Bounds on the magnetization curve of the spin-1/2 Heisenberg antiferromagnet on a modulated checkerboard lattice, J = (1, 1/2, 1, 3/4)

Spins 1/2 sit on an infinite checkerboard lattice with a periodic pattern of couplings. Its 2D cell has four sites (A, B1, B2, C), and B1(1,0) is B1 shifted by (1,0) cells. Each cell's twelve bonds form four symmetry classes:
class 1, J₁ = 1: A–B1, A–B1(1,0), A–B2, A–B2(−1,0) (making one-dimensional strands)
class 2, J₂ = 1/2: B1–C(0,−1), B1–C(−1,−1), B2–C, B2–C(1,0) (making one-dimensional strands)
class 3, J₃ = 1: A–C, A–C(0,−1) (making chains)
class 4, J₄ = 3/4: B1–B1(1,0), B2–B2(1,0) (making chains)
H = Σ J Sᵢ·Sⱼ − h Σ Sᶻᵢ counts each bond once, with ħ = 1. Bound the ground-state energy per site e at every h ≥ 0, and the field h* at which all spins become polarized.

Decimal bounds and ranges are rounded outwards (lower ends down, upper ends up), and the cone's coefficient of sin²θ up. Gaps and the trial energy's size come from the rounded bounds.

Let c₁, c₂, c₃, c₄ be the mean of ⟨S·S⟩ over each class, and m that of ⟨Sᶻ⟩, which by site letter is m = (1/4)m(A) + (1/2)m(B) + (1/4)m(C). Then e = c₁ + (1/2)c₂ + (1/2)c₃ + (3/8)c₄ − hm. A piece with total spin T has Tᶻ ≤ T, so any rising line under its levels, plotted against T, is an operator inequality in Tᶻ. Averaged over the piece's symmetry copies, it holds for these means in any state. S₁, S₂, … are a piece's spins as listed, and a sum of spins shares its letter with its quantum number.

The bond A–B1 has levels −3/4, 1/4 at T = 0, 1, so c₁ ≥ max[−3/4, m(A) + m(B) − 3/4].
The bond B1–C(0,−1) likewise gives c₂ ≥ max[−3/4, m(B) + m(C) − 3/4].
The bond A–C likewise gives c₃ ≥ max[−3/4, m(A) + m(C) − 3/4].
The bond B1–B1(1,0) likewise gives c₄ ≥ max[−3/4, 2m(B) − 3/4].
(a) On the tetrahedron {A, B2, C, B2(−1,0)}, T = S₁+S₂+S₃+S₄ gives S₁·S₂ + S₁·S₃ + S₁·S₄ + S₂·S₃ + S₂·S₄ + S₃·S₄ = (1/2)T(T+1) − 3/2. Its lowest level for each T is −3/2, −1/2, 3/2 at T = 0, 1, 2, and Tᶻ averages to m(A) + 2m(B) + m(C). So
  2c₁ + 2c₂ + c₃ + c₄ ≥ max[−3/2, m(A) + 2m(B) + m(C) − 3/2, 2m(A) + 4m(B) + 2m(C) − 5/2].
(b) On the six-arm star {A, B1, B2, C, B1(1,0), B2(−1,0), C(0,−1)}, K = S₂+…+S₇ and T = S₁+K give S₁·K = (1/2)T(T+1) − (1/2)K(K+1) − 3/8. Its lowest level for each T is −1, −3/2, −2, 3/2 at T = 1/2, 3/2, 5/2, 7/2, and Tᶻ averages to m(A) + 4m(B) + 2m(C). So
  4c₁ + 2c₃ ≥ max[−2, (7/2)m(A) + 14m(B) + 7m(C) − 43/4].

Minimizing e under these, with c₁ ≤ 1/4, c₂ ≤ 1/4, c₃ ≤ 1/4, c₄ ≤ 1/4, |m(A)| ≤ 1/2, |m(B)| ≤ 1/2 and |m(C)| ≤ 1/2, gives a broken line:
h | optimal c₁, c₂, c₃, c₄ | optimal m(A), m(B), m(C) | e ≥
0 to 1 | −1/8, 1/8, −3/4, −3/4 | 1/2, 0, −1/2 | −23/32
1 to 3/2 | −1/4, 1/4, −1/2, −3/4 | 1/2, 0, −1/4 | −21/32 − (1/16)h
3/2 to 3 | −7/16, 1/4, −1/8, 0 | 1/8, 3/16, 1/2 | −3/8 − (1/4)h
3 to 4 | −13/32, 1/4, −3/16, 1/4 | 1/16, 9/32, 1/2 | −9/32 − (9/32)h
above 4 | 1/4, 1/4, 1/4, 1/4 | 1/2, 1/2, 1/2 | 19/32 − (1/2)h
As e is concave in h, and its slope is at least −1/2, only the corners need proof, each by a positive combination of the inequalities:
  h = 0: e = (1/8)c₄ + (1/4)(2c₁ + 2c₂ + c₃ + c₄) + (1/4)(2c₁ + c₃) ≥ −3/32 − 3/8 − 1/4 = −23/32
  h = 1: e = (1/8)c₄ + (1/4)(2c₁ + 2c₂ + c₃ + c₄ − m(A) − 2m(B) − m(C)) + (1/4)(2c₁ + c₃) ≥ −3/32 − 3/8 − 1/4 = −23/32
  h = 3/2: e = (1/4)(−c₂) + (3/8)(2c₁ + 2c₂ + c₃ + c₄ − m(A) − 2m(B) − m(C)) + (1/8)(2c₁ + c₃) ≥ −1/16 − 9/16 − 1/8 = −3/4
  h = 3: e = (1/4)(−c₂) + (3/8)(2c₁ + 2c₂ + c₃ + c₄ − 2m(A) − 4m(B) − 2m(C)) + (1/8)(2c₁ + c₃) ≥ −1/16 − 15/16 − 1/8 = −9/8
  h = 4: e = (1/2)(−c₂) + (1/8)(−c₄) + (1/2)(2c₁ + 2c₂ + c₃ + c₄ − 2m(A) − 4m(B) − 2m(C)) ≥ −1/8 − 1/32 − 5/4 = −45/32

Trial states give upper bounds. In the cone state the spins have azimuth 0° at A, 110° at B1, 250° at B2, 180° at C, advancing by 140° and 0° per cell along the axes, and one polar angle θ. So e ≤ −0.2395 sin²θ + (19/32) cos²θ − (1/2)h cos θ, which is least at cos θ ≈ 0.3000 h, up to 1.
State 1 has A down and the rest up: c₁ = −1/4, c₂ = 1/4, c₃ = −1/4, c₄ = 1/4 and m = 1/4, so e ≤ −5/32 − (1/4)h.
State 2 has all spins up: c₁ = 1/4, c₂ = 1/4, c₃ = 1/4, c₄ = 1/4 and m = 1/2, so e ≤ 19/32 − (1/2)h.

The pieces are added one at a time below. Gaps are relative to 0.239, the size of the trial energy at h = 0. The last column is what the inequalities allow once e is at most the trial energy, before that is rounded.
h | e ≥ from bonds | with (a) | with (b) | e ≤ | gap | m over its saturated value
0 | −1.782 | −0.907 | −0.719 | −0.239 (cone) | 201% | ≤ 0.59
1 | −1.782 | −0.907 | −0.719 | −0.406 (state 1) | 131% | ≤ 0.67
2 | −1.782 | −0.907 | −0.875 | −0.656 (state 1) | 92% | ≤ 0.75
3 | −1.782 | −1.157 | −1.125 | −0.914 (cone) | 88% | 0.21 to 0.99

Above h = 4 the lower bound equals the polarized state's energy, so h* ≤ 4. The cone is lower than that state up to h = 3.333. Small tilts εu, with u = 3, −1, −1, −1 on A, B1, B2, C, do better. As Σ(uᵢ − uⱼ)² is 64, 0, 32 and 0 by class, they change a cell's energy by ε²/2 times hΣSᵢuᵢ² − ΣJSᵢSⱼ(uᵢ − uⱼ)² = 6h − 24, which is negative for h < 4. So h* = 4 exactly.